A one-dimensional cluster ABCD with contact forces

The real line holds one particle A of mass 1, one particle B of mass 5, one particle C of mass 1 and a fixed centre D. H = Σpᵢ²/2mᵢ + Σgᵢⱼδ(xᵢ − xⱼ) over six pairs (ħ = 1), where g(AB) = −1, g(AC) = 1, g(AD) = −1, g(BC) = −4, g(BD) = −1 and g(CD) = 1. Is ABCD stable, and where is the bottom E of its spectrum?

Decimal bounds, including those on the margin of stability, are rounded outwards (lower ones down, upper ones up). Percentages come from the printed bounds.

A pair of reduced mass μ has the cusp exp(−κ|x|), with κ = −μg: κ(AB) = 1 × 5/6 = 5/6, κ(AC) = −1 × 1/2 = −1/2, κ(AD) = 1 × 1 = 1, κ(BC) = 4 × 5/6 = 10/3, κ(BD) = 1 × 5 = 5 and κ(CD) = −1 × 1 = −1. So AB is bound at −½ × 5/6 × 1 = −5/12, AD is bound at −½ × 1 × 1 = −1/2, BC is bound at −½ × 10/3 × 4 = −20/3 and BD is bound at −½ × 5 × 1 = −5/2.

Share each particle's kinetic energy equally among its attractive pairs (two for A, three for B, one for C), which then have reduced masses μ(AB) = 30/17, μ(AD) = 2, μ(BC) = 15/16 and μ(BD) = 15. Dropping the AC and CD repulsion leaves E ≥ −Σμg²/2 = −287/17 ≥ −16.8824.

Barta: E is at least the least Hψ/ψ of any positive ψ. The product ψ of the six cusps cancels every δ, and decays in each gap at the rate a = Σκ of the pairs spanning it. With vᵢ = −∂ᵢ ln ψ/mᵢ, the twelve orderings up to reflection have
ordering | a | v | Hψ/ψ = −Σ½mv² | probability
ABCD | 4/3, 53/6, 5 | −4/3, −3/2, 23/6, 0 | −499/36 | 0.0544
ABDC | 4/3, 53/6, 11/6 | −4/3, −3/2, 0, 11/6 | −295/36 | 0.1484
ACBD | 4/3, 25/6, 5 | −4/3, −17/6, −1/6, 0 | −179/36 | 0.1153
ACDB | 4/3, 25/6, 55/6 | −4/3, −17/6, 0, 11/6 | −479/36 | 0.0629
ADBC | 4/3, 13/3, 11/6 | −4/3, 0, 1/2, 11/6 | −115/36 | 0.3025
ADCB | 4/3, 13/3, 55/6 | −4/3, 0, −29/6, 11/6 | −755/36 | 0.0605
BACD | 55/6, 53/6, 5 | −11/6, 1/3, 23/6, 0 | −569/36 | 0.0079
BADC | 55/6, 53/6, 11/6 | −11/6, 1/3, 0, 11/6 | −365/36 | 0.0216
BCAD | 55/6, 13/3, 5 | −11/6, 29/6, −2/3, 0 | −731/36 | 0.0161
BDAC | 55/6, 25/6, 11/6 | −11/6, 0, 7/3, 11/6 | −461/36 | 0.0458
CABD | 11/6, 25/6, 5 | −11/6, −7/3, −1/6, 0 | −161/36 | 0.0839
CBAD | 11/6, 13/3, 5 | −11/6, −1/2, −2/3, 0 | −91/36 | 0.0807
The least value, in ADCB, proves E ≥ −755/36 ≥ −20.9723. The probabilities go as 1/Πa, and averaging with their unrounded values gives E ≤ −7.4524.

The v need not be a gradient. Squaring ∂ᵢ + mᵢvᵢ proves E ≥ −max Σ½mv² whenever the separation speeds of two neighbours, before and after their exchange, add up to at least −2g: 2 for AB, −2 for AC, 2 for AD, 8 for BC, 2 for BD and −2 for CD. The centre D keeps v = 0. The optimum rounds to this, with v reversed and negated in mirror images.
ordering | v | Σ½mv²
ABCD | −1.01, −0.92, 3.52, 0 | 8.82125
ABDC | −1.51, −1.62, 0, 1.52 | 8.85625
ACBD | −1.56, −3.86, −0.3, 0 | 8.8916
ACDB | −0.8, −1.6, 0, 1.7 | 8.825
ADBC | −1.44, 0, 0.38, 3.86 | 8.8476
ADCB | −0.71, 0, −3.6, 0.92 | 8.84805
BACD | −1.14, 0.77, 3.25, 0 | 8.8267
BADC | −1.79, 0.32, 0, 1.25 | 8.8427
BCAD | −1.08, 3.19, −1.29, 0 | 8.8361
BDAC | −1.49, 0, 2.32, 1.12 | 8.86865
CABD | −3.01, −2.71, −0.51, 0 | 8.85235
CBAD | −4.09, −0.36, −0.56, 0 | 8.84485
In ADBC, for instance, AD has 1.44 + 0.56 = 2 with DABC, DB has 0.38 + 1.62 = 2 with ABDC and BC has 3.48 + 4.52 = 8 with ADCB. Hence E ≥ −8.8916.

For an upper bound, let the rate in a gap depend freely on the two groups that it separates: a = 1.3 for A–BCD, 7.8 for B–ACD, 2.8 for C–ABD, 5.1 for D–ABC, 8.2 for AB–CD, 4.5 for AC–BD and 4.4 for AD–BC.
ordering | probability | v | Σ½mv² | contacts Σga
ABCD | 0.0741 | −1.3, −1.38, 3.1, 0 | 10.41 | −1.3 − 32.8 + 5.1 = −29
ABDC | 0.1350 | −1.3, −1.38, 0, 2.8 | 9.526 | −1.3 − 8.2 + 2.8 = −6.7
ACBD | 0.1350 | −1.3, −3.2, −0.12, 0 | 6.001 | 1.3 − 18 − 5.1 = −21.8
ACDB | 0.0883 | −1.3, −3.2, 0, 1.56 | 12.05 | 1.3 + 4.5 − 7.8 = −2
ADBC | 0.2516 | −1.3, 0, 0.32, 2.8 | 5.021 | −1.3 − 4.4 − 11.2 = −16.9
ADCB | 0.0903 | −1.3, 0, −3.4, 1.56 | 12.71 | −1.3 + 4.4 − 31.2 = −28.1
BACD | 0.0124 | −1.56, −0.4, 3.1, 0 | 10.97 | −7.8 + 8.2 + 5.1 = 5.5
BADC | 0.0225 | −1.56, −0.4, 0, 2.8 | 10.08 | −7.8 − 8.2 + 2.8 = −13.2
BCAD | 0.0230 | −1.56, 3.4, −0.7, 0 | 12.11 | −31.2 + 4.4 − 5.1 = −31.9
BDAC | 0.0410 | −1.56, 0, 1.7, 2.8 | 11.45 | −7.8 − 4.5 + 2.8 = −9.5
CABD | 0.0627 | −2.8, −1.7, −0.12, 0 | 5.401 | 2.8 − 4.5 − 5.1 = −6.8
CBAD | 0.0641 | −2.8, −0.32, −0.7, 0 | 4.421 | −11.2 − 4.4 − 5.1 = −20.7
The unrounded entries give E ≤ −7.9946, and sums of 3, 8 and 24 such functions give −8.0632, −8.1658 and −8.2132 (1.1 s).

Against E ≤ −8.2132, relative gaps are 106% for shared kinetic energy, 155% for Barta and 7.7% for the unrounded v, whose bound is −8.8492 (30 ms). Dropping the AC repulsion lowers that to −9.622. Dropping the CD repulsion lowers that to −10.277. Uncertified, the optimum's multipliers (and the trial state) give probability 0.212 (0.239) to ADBC, 0.127 (0.138) to ABDC and 0.094 (0.126) to ACBD, the trial state's three likeliest orderings, while ⟨δ⟩ is 1.12 (1.11) for AB, 0.57 (0.71) for AC, 1.23 (1.25) for AD, 3.04 (2.99) for BC, 4.55 (4.34) for BD and 0.80 (1.51) for CD.

The same bound on the fragments gives thresholds of at least −8.0738 for A + BCD, −43/6 for AD + BC, at least −6.6883 for D + ABC, at least −4.1915 for C + ABD, −5/2 for AC + BD, at least −0.5001 for B + ACD and −5/12 for AB + CD. So ABCD is stable, by at least 0.1394, or about 1.7% of |E|.